Bounds from closed walks for the Hubbard model on the square lattice at n = 1

Spin-½ electrons move on an infinite two-dimensional lattice. The bond vectors, in the lattice basis, are (1,0), (0,1). Each site has four bonds.

  H = −Σ_bonds t T_ij + Σ_sites U d_i,

with T_ij = Σ_σ (c†_iσ c_jσ + h.c.), n_i = n_i↑ + n_i↓ and d_i = n_i↑ n_i↓. Here t = 1 and U = 16. There is n = 1 electron per site, and e is the ground-state energy per site. What do closed walks prove about e and ⟨d⟩?

Bounds are rounded outwards (lower ones down, upper ones up). Gaps come from the printed bounds, as does the percentage after “at least”, which is rounded down.

The Langer–Mattis bound. The lattice is bipartite, so averaging over particle–hole conjugation makes every ⟨n_iσ⟩ = ½. Then b_iσ = (2n_i,−σ − 1)c_iσ has {b, b†} = 1 and ⟨{c, b†}⟩ = 0, so c and b obey Pauli's principle as two orbitals would. Since d = (c†b + b†c)/4 + n_σ/2, H is quadratic in them apart from U/4 per site, and a level ε of the hopping matrix gives the block [[ε, 2], [2, 0]] for each spin. Filling the negative levels gives
  e ≥ 4 − avg √(ε² + 16),
where avg is the mean over that matrix's spectrum. The Fermi sea in a staggered magnetic field ±Δ has ⟨d_i⟩ = ¼ − m_i², m_i being its staggered shift of ⟨n_i↑⟩. With |U|m² ≥ 2Δm − Δ²/|U|,
  e ≤ 4 + Δ²/16 − avg √(ε² + Δ²).

The band is ε = −2 cos k₁ − 2 cos k₂. Let w count the walks of j steps to each site. Then Σw², averaged over the start, is M_2j = avg ε^2j.
  From the origin, by j:
    1: 1 on (−1,0), (0,−1), (0,1), (1,0). Σw² = 4.
    2: 4 on (0,0); 2 on (−1,−1), (−1,1), (1,−1), (1,1); 1 on (−2,0), (0,−2), (0,2), (2,0). Σw² = 36.
    3: 9 on (−1,0), (0,−1), (0,1), (1,0); 3 on (−2,−1), (−2,1), (−1,−2), (−1,2), (1,−2), (1,2), (2,−1), (2,1); 1 on (−3,0), (0,−3), (0,3), (3,0). Σw² = 400.
    4: 36 on (0,0); 24 on 4 sites; 16 on 4 sites; 6 on 4 sites; 4 on 8 sites; 1 on 4 sites. Σw² = 4900.
    5: 100 on 4 sites; 50 on 8 sites; 25 on 4 sites; 10 on 8 sites; 5 on 8 sites; 1 on 4 sites. Σw² = 63504.
    6: 400 on (0,0); 300 on 4 sites; 225 on 4 sites; 120 on 4 sites; 90 on 8 sites; 36 on 4 sites; 20 on 4 sites; 15 on 8 sites; 6 on 8 sites; 1 on 4 sites. Σw² = 853776.
So M_2 = 4, M_4 = 36, M_6 = 400, M_8 = 4900, M_10 = 63504 and M_12 = 853776.

In x = ε², the square root has negative even derivatives and positive odd ones. So Gauss's quadrature overestimates its mean, and Radau's, with an extra node at x = 0, underestimates it.
  One Gauss node, at M_2: e ≥ 4 − √(4 + 16) ≥ −0.4722.
  One Radau node, at M_4/M_2 = 9 with weight M_2²/M_4 = 4/9, and Δ = 7.8: 4 + 3.8025 − (5/9) × 7.8 − (4/9)√(9 + 60.84) gives e ≤ −0.2450.
More nodes are zeros of the orthogonal polynomials P_(j+1) = εP_j − a_j P_(j−1), with a_j = 4, 5, 3.8, 409/95, 30095/7771, ≈4.1692. Numbers marked ≈ are rounded from exact fractions, which the later steps use. An equation with ≈ has rounded coefficients, and the nodes solve the exact one. Each sum is of weight × square root, and its bound is certified from unrounded values.
  Gauss, to M_6: 5x² − 64x + 76 = 0 at 1.32457 and 11.47543; 0.73643 × 4.16228 + 0.26357 × 5.24170 ≈ 4.44678, so e ≥ −0.4468.
  Radau, to M_8, Δ = 7.8: 19x² − 325x + 1025 = 0 at 4.17084 and 12.93443; 0.39903 × 7.80000 + 0.43056 × 8.06293 + 0.17041 × 8.58920 ≈ 8.04769, so e ≤ −0.2451.
  Gauss, to M_10: 409x³ − 8580x² + 42339x − 24076 = 0 at 0.65216, 6.55429 and 13.77155; 0.58063 × 4.08071 + 0.29846 × 4.74914 + 0.12091 × 5.45633 ≈ 4.44654, so e ≥ −0.4466.
  Radau, to M_12, Δ = 7.8: x³ − 25.147x² + 174.83x − 283.78 ≈ 0 at 2.333967, 8.487277 and 14.325956; 0.316254 × 7.800000 + 0.377862 × 7.948205 + 0.216487 × 8.326300 + 0.089397 × 8.669830 ≈ 8.047698, so e ≤ −0.2451.
Walks of 16, 24 or 32 steps give −0.4466 ≤ e ≤ −0.2451, in <0.1 s. By Radau's rule the lower formula is at most −0.4465.

Anderson's bound instead spreads one cell of H − μN over equivalent terms of an operator h on the sites 01 02 10 11 12 21, numbered from 1, and takes its lowest level over all particle numbers. Sites are named by position, so 10 is the site at (1,0). The best weights, at μ = 8, round to
  h = −0.11(T_12 + T_25)/2 − 1.01(T_14 + T_45)/2 − 0.88(T_34 + T_46)/2 + 2.3(d_1 + d_5)/2 − 0.03 d_2 + 0.85(d_3 + d_6)/2 + 12.88 d_4 − 1.15(n_1 + n_5)/2 + 0.01 n_2 − 0.42(n_3 + n_6)/2 − 6.44 n_4.
With 0, 1, 2, … electrons the lowest levels are about 0.00, −6.59, −7.44, −7.94, −8.21, −8.391, −8.396, −8.401, −8.21, −7.95, −7.44, −6.59, 0.00. The proved minimum gives e ≥ −8.4010 + 8 = −0.4010. A separate certificate, not shown, has less rounded coefficients, and its own minimum over all particle numbers gives −0.3958.
Below, U varies, and the best bounds' gap is relative to |upper bound|.
U | Langer–Mattis | cluster | upper bound | gap
4 | −1.0256 | −1.2324 | −0.7970 | 29%
8 | −0.7314 | −0.7895 | −0.4657 | 57%
16 | −0.4466 | −0.3958 | −0.2451 | 61%
32 | −0.2419 | −0.1813 | −0.1243 | 46%
64 | −0.1240 | −0.0847 | −0.0624 | 36%
The cluster is better at U = 16, 32 and 64. At large U the two formulas tend to −8/|U| and −4/|U|.

At U = 16, a matrix-product state of bond dimension 120 on independent strips improves the upper bound to −0.2527, so at least 3% of the gap between the two 32-step bounds lies on the upper side. Thus −0.3958 ≤ e ≤ −0.2527. The lower bound comes from the separate certificate for the cluster. Since e is concave in U with slope ⟨d⟩, the chord to U = 32 gives ⟨d⟩ ≥ (−0.1813 + 0.2527)/16 ≥ 0.004, and that to U = 8 gives ⟨d⟩ ≤ (−0.2527 + 0.7314)/8 ≤ 0.060. Uncertified, the lower formula's slope is 0.023, and the best trial state has 0.015.